Bound states of a network with nine attractive vertices and three leads

The wires are BC, EF, FG, HI, JL of length 1; AB, HK of length 2; AD, BL, DE, GH, IJ of length 3. Half-infinite leads start at A, H and I. A continuous ψ has the energy ∫ψ′² + Σαψ(vertex)², with α = −2 at D, F, G, H and K; α = −1 at B, E, J and L; α = 0 at A, C and I. Count the levels λ = −κ² below the continuum, and bound them.

Bounds on λ and κ are rounded outwards (lower ones down, upper ones up), and for the supersolution κ coth κℓ is rounded down and κ/sinh κℓ up. Percentages and factors come from the printed bounds, and are rounded up.

For given vertex values, named after the vertices, the least energy is approached with ψ linear on the wires and nearly constant on the leads:

5A²/6 + 5B²/6 + C² − 4D²/3 + E²/3 − 2G²/3 − H²/6 + 4I²/3 + J²/3 − 3K²/2 + L²/3 − AB − 2AD/3 − 2BC − 2BL/3 − 2DE/3 − 2EF − 2FG − 2GH/3 − 2HI − HK − 2IJ/3 − 2JL
= (C − B)² − (3/2)(K + H/3)² + (5/6)(A − 3B/5 − 2D/5)² − (7/15)(B + 3D/7 + 5L/7)² − (29/21)(D + 7E/29 − 3L/29)² + (12/29)(E − 29F/12 − L/12)² − (29/12)(F + 12G/29 + L/29)² − (22/87)(G + 29H/22 − 3L/22)² + (29/66)(H − 66I/29 − 3L/29)² − (82/87)(I + 29J/82 + 9L/82)² + (37/82)(J − 79L/37)² − (54/37)L².

With seven negative squares, there are exactly seven negative levels.

Cutting every wire at its midpoint lowers all levels, and forcing ψ = 0 at a vertex's neighbours raises the lowest. Either way, each attractive vertex is left at the centre of a star, whose κ solves one equation.

vertex | cut star | pinned star
B | κ[tanh(κ/2) + tanh(κ) + tanh(3κ/2)] = 1, κ ≤ 0.627 | unbound: Σ1/ℓ = 11/6 ≥ 1
D | κ[2 tanh(3κ/2)] = 2, κ ≤ 1.082 | κ[2 coth(3κ)] = 2, κ ≥ 0.994
E, J, L | κ[tanh(κ/2) + tanh(3κ/2)] = 1, κ ≤ 0.816 | unbound: Σ1/ℓ = 4/3 ≥ 1
F | κ[2 tanh(κ/2)] = 2, κ ≤ 1.544 | unbound: Σ1/ℓ = 2 ≥ 2
G | κ[tanh(κ/2) + tanh(3κ/2)] = 2, κ ≤ 1.304 | κ[coth(κ) + coth(3κ)] = 2, κ ≥ 0.787
H | κ[1 + tanh(κ/2) + tanh(κ) + tanh(3κ/2)] = 2, κ ≤ 0.725 | κ[1 + coth(κ) + coth(2κ) + coth(3κ)] = 2, κ ≥ 0.132
K | κ[tanh(κ)] = 2, κ ≤ 2.066 | κ[coth(2κ)] = 2, κ ≥ 1.99

So −4.27 ≤ λ₁ ≤ −3.96.

For given vertex values, the least energy plus κ²∫ψ² is a quadratic form. Its matrix Q has the diagonal α + κ×(leads) + Σκ coth κℓ and the off-diagonals −κ/sinh κℓ. At κ = 2.01, (κ coth κℓ, κ/sinh κℓ) is (2.083, 0.549) for ℓ = 1; (2.011, 0.073) for ℓ = 2; (2.010, 0.010) for ℓ = 3. Rounded down and applied to (1, 1, 1, 1, 1, 1, 1, 1, 1, 1, 20, 1), Q gives

A: 6.031×1 − 0.073×1 − 0.010×1 = 5.948
B: 5.104×1 − 0.073×1 − 0.549×1 − 0.010×1 = 4.472
C: 2.083×1 − 0.549×1 = 1.534
D: 2.020×1 − 0.010×(1 + 1) = 2
E: 3.093×1 − 0.010×1 − 0.549×1 = 2.534
F: 2.166×1 − 0.549×(1 + 1) = 1.068
G: 2.093×1 − 0.549×1 − 0.010×1 = 1.534
H: 6.114×1 − 0.010×1 − 0.549×1 − 0.073×20 = 4.095
I: 6.103×1 − 0.549×1 − 0.010×1 = 5.544
J: 3.093×1 − 0.010×1 − 0.549×1 = 2.534
K: 0.011×20 − 0.073×1 = 0.147
L: 3.093×1 − 0.010×1 − 0.549×1 = 2.534

Such a positive vector with no negative row (a supersolution) makes Q positive semidefinite, so λ₁ ≥ −4.0401. In general Q has one negative pivot for each level below −κ². Take the pivots from A to L.

At κ = 2 they are 6.00, 5.08, 2.01, 2.00, 3.07, 2.05, 1.93, 6.08, 6.02, 3.07, 0.00045, 2.98, and at 1.999 the negative one is K's −0.00055, so −4.0000 ≤ λ₁ ≤ −3.9960.
At κ = 1.308 they are 3.94, 3.14, 1.33, 0.617, 1.82, 0.709, 0.0016, 1.73, 3.80, 1.82, −0.701, 1.50, and at 1.307 the negative ones are G's −0.0031 and K's −0.69, so −1.7109 ≤ λ₂ ≤ −1.7082.
At κ = 1 they are 3.04, 2.33, 1.00, 0.0066, −0.188, 4.49, 0.157, 2.29, 3.00, 1.31, −0.999, 0.761, and at 0.999 the negative ones are E's −0.83, G's −0.17 and K's −1.0, so −1.0000 ≤ λ₃ ≤ −0.9980.
At κ = 0.74 they are 2.32, 1.70, 0.685, −0.497, 0.987, −0.494, 1.62, 1.48, 2.11, 0.921, −1.29, 0.00013, and at 0.739 the negative ones are D's −0.50, F's −0.50, K's −1.3 and L's −0.0033, so −0.5476 ≤ λ₄ ≤ −0.5461.
At κ = 0.428 they are 1.54, 1.05, 0.163, −1.08, 0.621, −1.40, 0.234, 0.322, −0.937, 0.630, −0.299, 0.155, and at 0.427 the negative ones are D's −1.1, F's −1.4, I's −1.0, K's −0.34 and L's −0.098, so −0.18319 ≤ λ₅ ≤ −0.18232.
At κ = 0.333 they are 1.34, 0.885, −0.052, −0.969, 0.557, −1.66, 0.056, −1.06, 2.72, 0.445, −1.30, 0.038, and at 0.332 the negative ones are C's −0.055, D's −0.98, F's −1.7, H's −1.1, K's −1.3 and L's −0.059, so −0.11089 ≤ λ₆ ≤ −0.11022.
At κ = 0.109 they are 0.962, 0.601, −0.653, −1.35, 0.429, −2.32, −0.221, 0.452, −0.748, 0.493, −0.898, 0.020, and at 0.108 the negative ones are C's −0.66, D's −1.3, F's −2.3, G's −0.22, I's −0.76, K's −0.90 and L's −0.016, so −0.01189 ≤ λ₇ ≤ −0.01166.

Against those upper bounds, κ² of the deepest cut stars overstates the binding energies by at most 6.9%, 40%, 71%, a factor of 2.2, a factor of 3.7, a factor of 6.1 and a factor of 58, and the supersolution, with κ set just above the numerical ground state's, overstates the first by at most 1.2%.

With R the inverse of the zero-energy form's matrix, changing one α by −1/Rᵥᵥ makes that form singular, and a level passes through zero.

vertex | α | Rᵥᵥ | the count becomes
A | 0 | 1/3 | 8 for α < −3
B | −1 | −83/27 | 6 for α ≥ −56/83 ≈ −0.675
C | 0 | −56/27 | 6 for α ≥ 27/56 ≈ 0.482
D | −2 | −3/2 | 6 for α ≥ −4/3
E | −1 | −35/3 | 6 for α ≥ −32/35 ≈ −0.914
F | −2 | −133/54 | 6 for α ≥ −212/133 ≈ −1.59
G | −2 | −35/3 | 6 for α ≥ −67/35 ≈ −1.91
H | −2 | −25/6 | 6 for α ≥ −44/25 ≈ −1.76
I | 0 | −35/27 | 6 for α ≥ 27/35 ≈ 0.771
J | −1 | −49/54 | 6 for α ≥ 5/49 ≈ 0.102
K | −2 | −61/54 | 6 for α ≥ −68/61 ≈ −1.11
L | −1 | −37/54 | 6 for α ≥ 17/37 ≈ 0.459